Positive kernels for the spin-1 chain with XX couplings 2/(r² + 1) and a transverse field

Each site n ∈ ℤ has a spin Sₙ of length 1 (ħ = 1), and

H = Σₙ Σᵣ J(r) (SˣₙSˣₙ₊ᵣ + SʸₙSʸₙ₊ᵣ) + Σₙ [−Sᶻₙ],

with J(r) = 2/(r² + 1) for every r ≥ 1. Bound the ground-state energy per site, e, with no cut-off on the range.

Bounds are rounded outwards (lower ones down, upper ones up), and each term of a lower bound is rounded down. Gaps and percentages come from the printed numbers.

For a block of ℓ adjacent spins with total spin T, let Q(ℓ) = (Tˣ)² + (Tʸ)² ≥ 0. Summed over positions, it holds each pair at distance r < ℓ with weight 2(ℓ − r), and each [(Sˣₙ)² + (Sʸₙ)²] with weight ℓ. Since J = 1, 2/5, 1/5, 2/17, 1/13, 2/37, … is convex, the numbers a(ℓ) = [J(ℓ − 1) − 2J(ℓ) + J(ℓ + 1)]/2 are positive: a(4) = 23/1105, a(5) = 73/8177, a(6) ≈ 0.00441, a(7) ≈ 0.00241, …. Per site, the sum of a(ℓ)Q(ℓ) over ℓ ≥ 4 is ½G(0) [(Sˣₙ)² + (Sʸₙ)²] + Σᵣ G(r) [SˣₙSˣₙ₊ᵣ + SʸₙSʸₙ₊ᵣ], where G equals J for r ≥ 3 and continues inwards along a straight line, G(2) = 24/85, G(1) = 31/85 and G(0) = 38/85. G is called a positive kernel because this operator is nonnegative.

Taking that operator out of H leaves J − G = 54/85 at r = 1 and 2/17 at r = 2, the short-range terms, and the self-energy −(19/85) [(Sˣₙ)² + (Sʸₙ)²]. This is the sum of the translates of

K = (27/85) (Sˣ₁Sˣ₂ + Sʸ₁Sʸ₂ + Sˣ₂Sˣ₃ + Sʸ₂Sʸ₃) + (2/17) (Sˣ₁Sˣ₃ + Sʸ₁Sʸ₃) − (1/3) (Sᶻ₁ + Sᶻ₂ + Sᶻ₃) − (19/255) [(Sˣ₁)² + (Sʸ₁)² + (Sˣ₂)² + (Sʸ₂)² + (Sˣ₃)² + (Sʸ₃)²],

and so at least K's lowest level per site. The lowest sectors of K begin at −1.006 for total Sᶻ = 0 (7 states), −1.275 for 1 (6), −(77 + √1483)/85 ≈ −1.35894 for 2 (3) and −104/85 ≈ −1.224 for 3 (1). So e ≥ −1.359.

A matrix-product state of bond dimension 24, with blocks of over 49 spins bounded piecewise by Cauchy–Schwarz, gives e ≤ −1.123. It has ⟨Q(4)⟩ = 2.53, ⟨Q(5)⟩ = 3.51, ⟨Q(6)⟩ = 3.70, ⟨Q(7)⟩ = 4.62 and ⟨Q(12)⟩ = 7.16. Its Σ a(ℓ)⟨Q(ℓ)⟩ over 4 ≤ ℓ ≤ 49 is 0.142, which is 60% of the gap from −1.123 down to −1.359.

Using only blocks with ℓ ≥ 6 gives G(0), …, G(4) ≈ 0.1913, 0.1684, 0.1455, 0.1227, 0.09979, so J − G ≈ 0.8316, 0.2545, 0.0773, 0.0179. Sharing each remaining term unevenly among its copies on five spins gives

K = 0.1 (Sˣ₁Sˣ₂ + Sʸ₁Sʸ₂) + 0.3158 (Sˣ₂Sˣ₃ + Sʸ₂Sʸ₃) + 0.3158 (Sˣ₃Sˣ₄ + Sʸ₃Sʸ₄) + 0.1 (Sˣ₄Sˣ₅ + Sʸ₄Sʸ₅) + 0.06 (Sˣ₁Sˣ₃ + Sʸ₁Sʸ₃) + 0.1345 (Sˣ₂Sˣ₄ + Sʸ₂Sʸ₄) + 0.06 (Sˣ₃Sˣ₅ + Sʸ₃Sʸ₅) + 0.03865 (Sˣ₁Sˣ₄ + Sʸ₁Sʸ₄) + 0.03865 (Sˣ₂Sˣ₅ + Sʸ₂Sʸ₅) + 0.0179 (Sˣ₁Sˣ₅ + Sʸ₁Sʸ₅) − 0.02 Sᶻ₁ − 0.24 Sᶻ₂ − 0.48 Sᶻ₃ − 0.24 Sᶻ₄ − 0.02 Sᶻ₅ + 0.02 [(Sˣ₁)² + (Sʸ₁)²] − 0.02 [(Sˣ₂)² + (Sʸ₂)²] − 0.0956 [(Sˣ₃)² + (Sʸ₃)²] − 0.02 [(Sˣ₄)² + (Sʸ₄)²] + 0.02 [(Sˣ₅)² + (Sʸ₅)²].

The lowest sectors of K begin at −1.186 for total Sᶻ = 1, −1.197 for 2, −1.20231 for 3 and −1.187 for 4. So e ≥ −1.2024 − 0.0003 (rounding of the couplings) = −1.2027.

Below, couplings that fit in a cluster are bounded by minimizing over density matrices with equal left and right marginals. The longer ones are each set to their least value, about −1.414 J(r), or absorbed in a kernel that equals J at those distances. It is the straight line, or an optimized one that may hold any squares of weighted sums of 25 adjacent spins. A gap is the distance to −1.123 as a fraction of |e| ≈ 1.123.

spins | ΣJ beyond the cluster | bond by bond | gap | straight line | gap | optimized | gap | its time
3 | 0.75 | −2.208 | 97% | −1.310 | 17% | −1.262 | 12% | 0.07 s
4 | 0.55 | −2.002 | 78% | −1.238 | 10% | −1.213 | 8.0% | 0.1 s
5 | 0.44 | −1.752 | 56% | −1.202 | 7.0% | −1.179 | 5.0% | 0.3 s

Altogether −1.179 ≤ e ≤ −1.123. The lower bound comes from the table's optimized entry for five spins, by a separate certificate that is not printed. On five spins the optimized kernel leaves a gap of 0.056, 11 times smaller than the 0.629 from bounding far bonds one by one. The kernels there, and the uncertified means of SˣₙSˣₙ₊ᵣ + SʸₙSʸₙ₊ᵣ, are:

r | J | straight-line G | optimized G | mean with the optimized G | in the trial state
0 | – | 0.191 | 0.126 | – | –
1 | 1.0 | 0.168 | 0.094 | −0.719 | −0.729
2 | 0.40 | 0.146 | 0.075 | 0.603 | 0.574
3 | 0.20 | 0.123 | 0.067 | −0.596 | −0.483
4 | 0.12 | 0.100 | 0.068 | 0.684 | 0.433